An infinite octahedral (1T) layer of SiS₂, with a cell of 6.5 bohr and model ions

The sheet has two axes of 6.5 bohr at 120°, and each cell holds Si at (0, 0, 0) and S at ±(1/3, 2/3, 2.4), given as two fractions of those axes and a height z in bohr. The atoms are clamped model ions, with Z = 4, r_c = 1 for Si, and Z = 6, r_c = 0.8 for S. They repel as point charges, and attract an electron by −Z[erf(2r/r_c + 2) + erf(2r/r_c − 2)]/2r. Electrons, N = 16 per cell, move in all of three-dimensional space with kinetic energy p²/2 and repulsion 1/r (atomic units). Bound the ground-state energy per cell, e, in the limit of large periodic supercells. Then do the same for a second geometry (sheet of corner-sharing squares), with N = 16. That sheet has two perpendicular axes of 8.4 bohr, and each cell holds Si at (0, 0, 0) and S at (1/2, 0, 0), (0, 1/2, 0), given as two fractions of those axes and a height z in bohr.

Bounds are rounded outwards (lower ones down, upper ones up). Gaps, percentages and bounds on energy differences come from the printed numbers.

From below. Replace the repulsion by erf(r/s)/r with s = 1.5, which is smaller and has a positive Fourier transform. Its energy then lies above its tangent at any reference charge (Onsager). Neutralize each ion by Gaussian clouds ∝ exp(−r²/w²), with the charges Si 4 (w = 2.2); S 6 (w = 1.7). The electrons become independent, and a cloud of charge q adds q erf(r/√(w² + s²))/r to its ion's potential, which makes it short-ranged:

r | 0.4 | 0.9 | 2 | 3 | 4
Si | 1.2 | −0.095 | −0.57 | −0.15 | −0.034
S | 1.8 | −1.4 | −0.64 | −0.12 | −0.019

The constants per cell are −N/(s√π) = −6.018 for the electrons' self-energy, −16.949 for the clouds', and 1.637 from the leftover repulsions Σqq′ erfc(d/√(w² + w′² + s²))/d between sites at distance d. They come from these pairs, at unrounded d:

pair | d | number per cell | energy
Si–S | 4.455 | 6 | 1.491
S–S | 6.093 | 3 | 0.042
Si–Si | 6.500 | 3 | 0.057
S–S | 6.500 | 6 | 0.039
Si–S | 7.880 | 6 | 0.008
others | – | – | 0.0003

Neumann walls can only lower the levels, so cut space at a centred slab of thickness 14. Outside it the potential exceeds −0.0056, so nothing there lies below the Fermi level, −0.172. Each screened ion's potential is negative from the walls on, so adding its mirror images lowers the potential inside and makes it periodic. Those bands are certified with 1917 cosine and plane waves, where a Schur complement for the others costs 0.0067, and on 100 k-points, where concavity in k costs 0.033. With both allowances they sum to at least −6.277, and the occupied ones, with all but the farthest waves' part of that complement, are:

band | near k = 0 | sampled range | electrons | energy
1 | −0.792 | −0.792 to −0.720 | 2 | −1.499
2 | −0.719 | −0.719 to −0.706 | 2 | −1.418
3 | −0.364 | −0.458 to −0.364 | 2 | −0.844
4 | −0.200 | −0.361 to −0.200 | 2 | −0.659
5 | −0.200 | −0.333 to −0.200 | 2 | −0.579
6 | −0.193 | −0.294 to −0.193 | 2 | −0.492
7 | −0.193 | −0.216 to −0.180 | 2 | −0.393
8 | −0.189 | −0.189 to −0.172 | 2 | −0.359
The energies total −6.243. Concavity, the farthest waves and rounding take off another 0.034.

From above. Take Bloch orbitals that vanish on the walls (1808 waves, periodic parts frozen around each of 25 k-points). Confining the electric field to the slab can only raise its energy (Thomson), which bounds the electrostatics by an Ewald sum over mirror images, whose cores only repel. The freezing damps exchange at separation r by no more than a factor 1 − (r/15)², and what lies beyond is negative and dropped.

trial state | kinetic | ions and Hartree ≤ | exchange ≤ | e ≤ | time
unpolarized | 8.427 | −26.230 | −4.889 | −22.69 | 44 s

The lower bound depends on the clouds as follows, each with its own s. The sums list the three constants in the order above, and gaps are relative to the trial state's exchange energy.

clouds | s | constants + bands | e ≥ | gap to −22.69, over 4.889 | time
points (w = 0) | 2.2 | −4.103 − 22.568 + 0.138 − 4.300 | −30.84 | 167% | 23 s
Si 4 (w = 2.2); S 6 (w = 1.7) | 1.5 | −6.018 − 16.949 + 1.637 − 6.277 | −27.61 | 101% | 23 s

At fixed clouds, s trades two losses, measured here in the best trial state: the dropped repulsion erfc(r/s)/r, mirror images included, and the energy of the density's fluctuations about its mean.

s | dropped repulsion | fluctuations | constants + bands | e ≥
0.68 | 0.448 | 8.77 | −13.275 − 19.093 + 0.945 − 1.618 | −33.05
1 | 0.990 | 4.87 | −9.027 − 18.363 + 1.136 − 2.679 | −28.94
1.5 | 2.28 | 2.42 | −6.018 − 16.949 + 1.637 − 6.277 | −27.61
1.9 | 3.68 | 1.55 | −4.751 − 15.733 + 2.266 − 10.097 | −28.32
2.2 | 4.92 | 1.17 | −4.103 − 14.834 + 2.898 − 13.301 | −29.34

The walls can also be moved in. The spreads are the electrons' uncertified rms z.

slab | potential outside ≥ | e ≥ (Neumann) | spread | e ≤ (Dirichlet) | spread
10 | −0.25 | −28.08 | some at the floor | −22.21 | 2.33
12 | −0.043 | −27.65 | 2.46 | −22.62 | 2.43
14 | −0.0056 | −27.61 | 2.44 | −22.69 | 2.47

So −27.61 ≤ e ≤ −22.69, a gap of 0.308 per electron. Per cell it is 101% of the trial exchange energy and 22% of the upper bound's size. Narrowing the slab to 10 costs 0.47 below and 0.48 above, and there the proved floor outside, which is not sharp, limits the Fermi level. At s = 1.5 the two losses make up 46.3% and 49.2% of the gap, and the band sum's allowances 0.8%, which leaves 3.7% for the rest.

The second sheet. With s = 1.5 and the clouds Si 4 (w = 2.3); S 6 (w = 1.7), the pair terms include 1.506 from 4 Si–S at 4.200, 0.074 from 4 S–S at 5.940 and 0.003 from 2 Si–Si at 8.400. In a slab of 11, the floor outside is −0.0047 and the bands fill to −0.144:

band | parity | near k = 0 | sampled range | electrons | energy
1 | even in z | −0.767 | −0.767 to −0.724 | 2 | −1.492
2 | even in z | −0.691 | −0.726 to −0.691 | 2 | −1.424
3 | even in z | −0.400 | −0.531 to −0.400 | 2 | −0.918
4 | even in z | −0.381 | −0.381 to −0.272 | 2 | −0.670
5 | even in z | −0.258 | −0.267 to −0.222 | 2 | −0.483
6 | odd in z | −0.254 | −0.254 to −0.195 | 2 | −0.455
7 | odd in z | −0.158 | −0.199 to −0.158 | 2 | −0.365
8 | even in z | −0.162 | −0.187 to −0.089 | 1.51 | −0.253
9 | even in z | −0.152 | −0.152 to 0.002 | 0.49 | −0.073
The energies total −6.133. Concavity, the farthest waves and rounding take off another 0.046.

trial state | kinetic | ions and Hartree ≤ | exchange ≤ | e ≤ | time
unpolarized | 8.228 | −26.081 | −4.770 | −22.62 | 18 s

clouds | s | constants + bands | e ≥ | gap to −22.62, over 4.770 | time
points (w = 0) | 2.2 | −4.103 − 22.568 + 0.162 − 4.205 | −30.72 | 170% | 5 s
Si 4 (w = 2.3); S 6 (w = 1.7) | 1.5 | −6.018 − 16.855 + 1.584 − 6.179 | −27.47 | 102% | 6 s
Si 2.1 (w = 2.2) + 1.9 (w = 2.4); S 6 (w = 1.7) | 1.5 | −6.018 − 16.860 + 1.581 − 6.172 | −27.47 | 102% | 6 s

s | dropped repulsion | fluctuations | constants + bands | e ≥
0.68 | 0.431 | 8.87 | −13.275 − 18.975 + 1.011 − 1.743 | −32.99
1 | 0.947 | 4.96 | −9.027 − 18.253 + 1.174 − 2.785 | −28.90
1.5 | 2.15 | 2.49 | −6.018 − 16.855 + 1.584 − 6.179 | −27.47
1.9 | 3.42 | 1.61 | −4.751 − 15.653 + 2.071 − 9.744 | −28.08
2.2 | 4.50 | 1.22 | −4.103 − 14.764 + 2.540 − 12.659 | −28.99

slab | potential outside ≥ | e ≥ (Neumann) | spread | e ≤ (Dirichlet) | spread
7 | −0.19 | −27.69 | some at the floor | −22.33 | 1.18
9 | −0.032 | −27.50 | 1.26 | −22.57 | 1.27
11 | −0.0047 | −27.47 | 1.25 | −22.62 | 1.30

So −27.47 ≤ e ≤ −22.62, a gap of 0.303 per electron. Per formula unit, the second energy minus the first lies between −4.78 and 4.99, though the upper bounds alone differ by 0.07.